Relaxation rate of a kinetically constrained spin chain

In equilibrium the sites of an infinite chain independently hold 0 or 1, with probabilities 2/5 and 3/5. Site i is redrawn at rate 1 in the surroundings 1·0, 1·1 and at rate 2 in the surroundings 0·1 (the dot is site i), and is frozen otherwise. Bound the generator's gap Δ.

All bounds are rounded outwards (lower ones down, upper ones up). The percentage width comes from the printed bounds.

Minus the generator is H = Σhᵢ, where hᵢ = g(1 − average over site i), and the rate g depends on the context, which is written with a dot for that site. A site with 1 on its right is always mobile, so that string can spread to free any site, and only constants are invariant.

On 2 free sites (in parentheses) between fixed ones, the nonzero blocks of H are
0(00,01,10,11)1: [[6,−6,0,0], [−4,10,0,−6], [0,0,3,−3], [0,−4,−2,6]]/5, characteristic polynomial x(25x³ − 125x² + 168x − 60), eigenvalues 0, 0.574, 1.36, 3.06
0(01,10,11)0: [[6,0,−6], [0,3,−3], [−4,−2,6]]/5, characteristic polynomial x(25x² − 75x + 42), eigenvalues 0, (15 − √57)/10, (15 + √57)/10
1(00,01,10,11)0: [[3,0,−3,0], [0,3,0,−3], [−2,0,5,−3], [0,−2,−2,4]]/5, characteristic polynomial x(x − 1)(5x² − 10x + 3), eigenvalues 0, (5 − √10)/5, 1, (5 + √10)/5
1(00,01,10,11)1: [[9,−6,−3,0], [−4,7,0,−3], [−2,0,5,−3], [0,−2,−2,4]]/5, characteristic polynomial x(x − 1)(5x² − 20x + 17), eigenvalues 0, 1, (10 − √15)/5, (10 + √15)/5

On 3 free sites, the slowest blocks of H are
0(001,010,011,100,101,110,111)0: [[6,0,−6,0,0,0,0], [0,9,−3,0,0,−6,0], [−4,−2,12,0,0,0,−6], [0,0,0,3,0,−3,0], [0,0,0,0,3,0,−3], [0,−4,0,−2,0,9,−3], [0,0,−4,0,−2,−2,8]]/5, characteristic polynomial x(5x − 3)(625x⁵ − 5875x⁴ + 20025x³ − 30315x² + 19800x − 4212), eigenvalues 0, 0.401, 3/5, 1.04, 1.67, …
1(000,001,010,011,100,101,110,111)0: [[3,0,0,0,−3,0,0,0], [0,9,0,−6,0,−3,0,0], [0,0,6,−3,0,0,−3,0], [0,−4,−2,9,0,0,0,−3], [−2,0,0,0,5,0,−3,0], [0,−2,0,0,0,5,0,−3], [0,0,−2,0,−2,0,7,−3], [0,0,0,−2,0,−2,−2,6]]/5, characteristic polynomial x(x − 1)(625x⁶ − 5625x⁵ + 19550x⁴ − 33240x³ + 28575x² − 11295x + 1458), eigenvalues 0, 0.238, 0.752, 1, 1.36, …

A short certificate, checked exactly, is M = 0.02{h₁,h₂} + 0.4{h₂,h₃} + 0.45{h₃,h₄} + 0.13{h₄,h₅} + 0.2{h₁,h₃} + 0.6{h₂,h₄} + 0.2{h₃,h₅} + 0.4{h₁,h₄} + 0.6{h₂,h₅} + {h₁,h₅} + ΣᵢΣ_P aᵢ(P) g(P) Pᵢ ≥ 0, where h = Σg(P) P, with one projector P for each context:
context | g | a₁, a₂, a₃, a₄, a₅ | g − Σa
0·1 | 2 | 0.01, 0.4, 0.85, 0.55, 0.14 | 0.05
1·0 | 1 | 0.01, 0.18, 0.4, 0.3, 0.06 | 0.05
1·1 | 1 | 0, 0.3, 0.4, 0.2, 0.05 | 0.05
The anticommutators have total weight 1 at each distance up to 4, as in H², and farther terms commute and have products ≥ 0. So the translates of M add up to at most H² − 0.05H, and Δ ≥ 0.05.

Upper bounds. A test function Σₓe^(ikx)uₓ gives Δ ≤ f/S, its Dirichlet form over its variance, per site. Below, [w] is 1 where the string w occurs and 0 elsewhere. For u = [000000] at k = 0, f sums probability × rate × |change|² over one direction of each move that contributes: 00000(1→0)1 288/78125 × 4/5 × 1; 1(1→0)00000 288/78125 × 2/5 × 1. S is the Fourier sum of the covariances at all distances, and both come from unrounded values. The best few distinct bounds from each length of string, with k the best multiple of π/2 or π/3 for each u:
u | mean | covariance at distance 0, 1, … | k | S | f | Δ ≤
[0] | 2/5 | 6/25 | 0 | 6/25 | 162/625 | 27/25
[00] | 4/25 | 84/625, 24/625 | 0 | 132/625 | 108/625 | 9/11
[10] | 6/25 | 114/625, −36/625 | π | 186/625 | 198/625 | 33/31
[000] | 8/125 | 936/15625, 336/15625, 96/15625 | 0 | 72/625 | 216/3125 | 3/5
[101] | 18/125 | 0.123, −324/15625, 216/15625 | π | 3006/15625 | 594/3125 | 165/167
[0000] | 16/625 | 0.0249, 0.00958, 0.00344, 0.000983 | 0 | 20688/390625 | 432/15625 | 225/431
[00000] | 32/3125 | 0.0101, 0.00399, 0.00153, 0.000551, … | 0 | 0.0226 | 864/78125 | 0.490
[000000] | 64/15625 | 0.00408, 0.00162, 0.000639, 0.000245, … | 0 | 0.00932 | 0.00442 | 0.475
Optimizing u on 2, 3, 7, 9 sites (2, 4, 64, 256 parameters, 0.2 s) gives Δ ≤ 0.787, 0.497, 0.301, 0.273 at k = 0.

Lower bounds. Let εₘ be the least nonzero level of m consecutive terms with the worst fixed boundary. Terms more than 1 apart commute, so their products are ≥ 0, and ‖h‖ ≤ 2. Squaring the block and adding its translates, as Knabe did, then gives Δ ≥ (mεₘ − 2)/(m − 1), which no length below makes positive. More flexibly, a semidefinite program makes Σᵢⱼhᵢhⱼ/(m − |i − j|) − γΣhᵢ/m + Y⊗1 − 1⊗Y ≥ 0 on the block, where Y acts on the excited states of m − 1 terms, within each class of strings that they connect. Over all translates Y cancels and only distant products are missing, so H² ≥ γH and Δ ≥ γ.
m | largest matrix | εₘ ≥ | that boundary | unknowns in Y | γ | seconds
2 | 4 | 0.3675 | 1…0 | 3 | fails (≈ −0.33) | <0.01
3 | 8 | 0.2375 | 1…0 | 21 | 0.0392 | 0.01
4 | 16 | 0.1787 | 1…0 | 105 | 0.0733 | 0.03
5 | 32 | 0.1475 | 1…0 | 465 | 0.0739 | 0.08
6 | 64 | 0.1287 | 1…0 | 1953 | 0.0739 | 2
7 | 128 | 0.1165 | 1…0 | 8001 | 0.0739 | 73
8 | 256 | 0.1081 | 1…0 | – | not run | 0.1

What mattered at m = 6. Each version of that inequality is limited by a worst block state (uncertified), whose products at distance 0, 1, … add up to about the best γ, in units of its energy. With Y = 0 it has 5, 16, 24, 26, 21, 8% of its energy on successive terms, whereas Y forces equal shares.
version | % of its energy in the leading contexts | products by distance | γ
Y = 0 | 0·1: 90, 1·1: 8, 1·0: 2 | 1.899, −2.095, 0.125, 0.013, 0.001, ≈0 | none
no products beyond distance 1 | 0·1: 78, 1·1: 15, 1·0: 7 | 1.778, −1.837 | none
full | 1·0: 93, 1·1: 5, 0·1: 2 | 1.0213, −0.9995, 0.0482, 0.0037, 0.0002, ≈0 | 0.0739

So 0.0739 ≤ Δ ≤ 0.273, a width of 73% of the upper bound.